Casimir bounds for Cr₁₁ as an 11-site fragment of the honeycomb lattice

All 11 sites are Cr³⁺ (s = 3/2). H = Σ J Sᵢ·Sⱼ over 11 bonds (model values, cm⁻¹):
J = 20 on 1–2, 2–4, 3–4, 3–6, 4–7, 5–8, 6–9, 7–8, 7–10, 9–10, 10–11
Bound E₀, the lowest of its 4,194,304 energies, by splitting H into solvable pieces.

Bounds are rounded outwards (lower ones down, upper ones up). Gaps, the slack and its shares come from the printed numbers.

If H is a sum of pieces, E₀ is at least the sum of their lowest eigenvalues. S(A) sums the spins on the sites A, so S(A)² = Σ s(s+1) + 2Σ Sᵢ·Sⱼ. Two such spins of sizes a and b, coupled to c (written a ⊗ b → c), have S(A)·S(B) = [c(c+1) − a(a+1) − b(b+1)]/2.

Minimizing each bond, E₀ ≥ −11×20×(3/2)×(3/2 + 1) = −825. That would need S₄·S(2,3,7) = −3×3.75 = −11.25, below its minimum −8.25.

A star is a site with some of its neighbours. A linear program shares the couplings among stars:
  20 S₁₀·S(7,9,11) ≥ −20×(3/2)×(9/2 + 1) = −165
  20 S₂·S(1,4) ≥ −20×(3/2)×(3 + 1) = −120
  20 S₄·S(3,7) ≥ −20×(3/2)×(3 + 1) = −120
  20 S₆·S(3,9) ≥ −20×(3/2)×(3 + 1) = −120
  20 S₈·S(5,7) ≥ −20×(3/2)×(3 + 1) = −120
So E₀ ≥ −165 − 120 − 120 − 120 − 120 = −645.

Any state's mean energy bounds E₀ from above. A collinear state with 2, 3, 5, 7, 9, 11 down satisfies every bond and gives −11×45 = −495. In a coupled state Sᵢ acts as gᵢS(A) (projection theorem), with g = 1 at first. Joining A to B adds the energy K times the product S(A)·S(B), where K = Σ J gᵢgⱼ over the bonds between them:
  Align S(1,4) to 3: g = 1/2.
  Align S(5,7) to 3: g = 1/2.
  Align S(9,11) to 3: g = 1/2.
  S(5,7) with S₈, 3 ⊗ 3/2 → 3/2: product (3.75 − 12 − 3.75)/2 = −6, K = 2×20×(1/2) = 20, energy −120; g scales by (12 − 6)/3.75 = 8/5 and −3/5.
  S(5,7,8) with S(9,11), 3/2 ⊗ 3 → 9/2: product (24.75 − 3.75 − 12)/2 = 4.5, K = 0, energy 0; g scales by (3.75 + 4.5)/24.75 = 1/3 and 2/3.
  S(5,7,8,9,11) with S₁₀, 9/2 ⊗ 3/2 → 3: product (12 − 24.75 − 3.75)/2 = −8.25, K = 20×(4/15) + 2×20×(1/3) = 56/3, energy −154; g scales by (24.75 − 8.25)/12 = 11/8 and −3/8.
  S₃ with S(5,7…11), 3/2 ⊗ 3 → 9/2: product (24.75 − 3.75 − 12)/2 = 4.5, K = 0, energy 0; g scales by (3.75 + 4.5)/24.75 = 1/3 and 2/3.
  S(3,5,7…11) with S₆, 9/2 ⊗ 3/2 → 3: product (12 − 24.75 − 3.75)/2 = −8.25, K = 20×(1/3) + 20×(11/36) = 115/9, energy −1265/12; g scales by (24.75 − 8.25)/12 = 11/8 and −3/8.
  S₂ with S(3,5…11), 3/2 ⊗ 3 → 9/2: product (24.75 − 3.75 − 12)/2 = 4.5, K = 0, energy 0; g scales by (3.75 + 4.5)/24.75 = 1/3 and 2/3.
  S(1,4) with S(2,3,5…11), 3 ⊗ 9/2 → 3/2: product (3.75 − 12 − 24.75)/2 = −16.5, K = 2×20×(1/3)×(1/2) + 20×(11/36)×(1/2) + 20×(121/540)×(1/2) = 323/27, energy −3553/18.
So E₀ ≤ −120 − 154 − 1265/12 − 3553/18 = −20765/36, with S = 3/2.

method | certified E₀ | relative gap to −608.82
11 bonds | ≥ −825.00 | 36%
+ 17 stars | ≥ −645.00 | 5.9%
+ mixtures of S(A)², S(B)², S(A)·S(B) on pairs, ≤ 6 connected sites, stars or bicliques (2 s) | ≥ −645.00 | 5.9%
SDP, ⟨O†O⟩ ≥ 0 for O linear in the spins (55 moments, <0.1 s) | ≥ −825.01 | 36%
SDP, O quadratic (1595 moments, 2 s) | ≥ −612.34 | 0.58%
collinear | ≤ −495.00 | 19%
coupled | ≤ −576.80 | 5.3%
matrix-product state (80 multiplets kept, S = 3/2, 1 s) | ≤ −608.82 | 0

Uncertified ⟨Sᵢ·Sⱼ⟩ in the matrix-product state (coupled state in brackets): −3.27 (−2.75) on 1–2, −2.48 (−2.75) on 2–4, −2.69 (−2.52) on 3–4, −2.86 (−2.75) on 3–6, −2.53 (−1.85) on 4–7, −3.20 (−3.00) on 5–8, −2.90 (−2.52) on 6–9, −2.55 (−3.00) on 7–8, −2.45 (−2.20) on 7–10, −2.60 (−2.75) on 9–10, −2.89 (−2.75) on 10–11. The last split's slack, −608.82 + 645 = 36.18, divides among its pieces by how far their means in that state (from unrounded correlations) exceed their minima:
piece | mean | minimum | share
20 S₄·S(3,7) | −104.5 | −120 | 43%
20 S₁₀·S(7,9,11) | −158.9 | −165 | 17%
20 S₂·S(1,4) | −115.0 | −120 | 14%
20 S₈·S(5,7) | −115.1 | −120 | 14%
20 S₆·S(3,9) | −115.3 | −120 | 13%
Rounding makes the shares total 101%.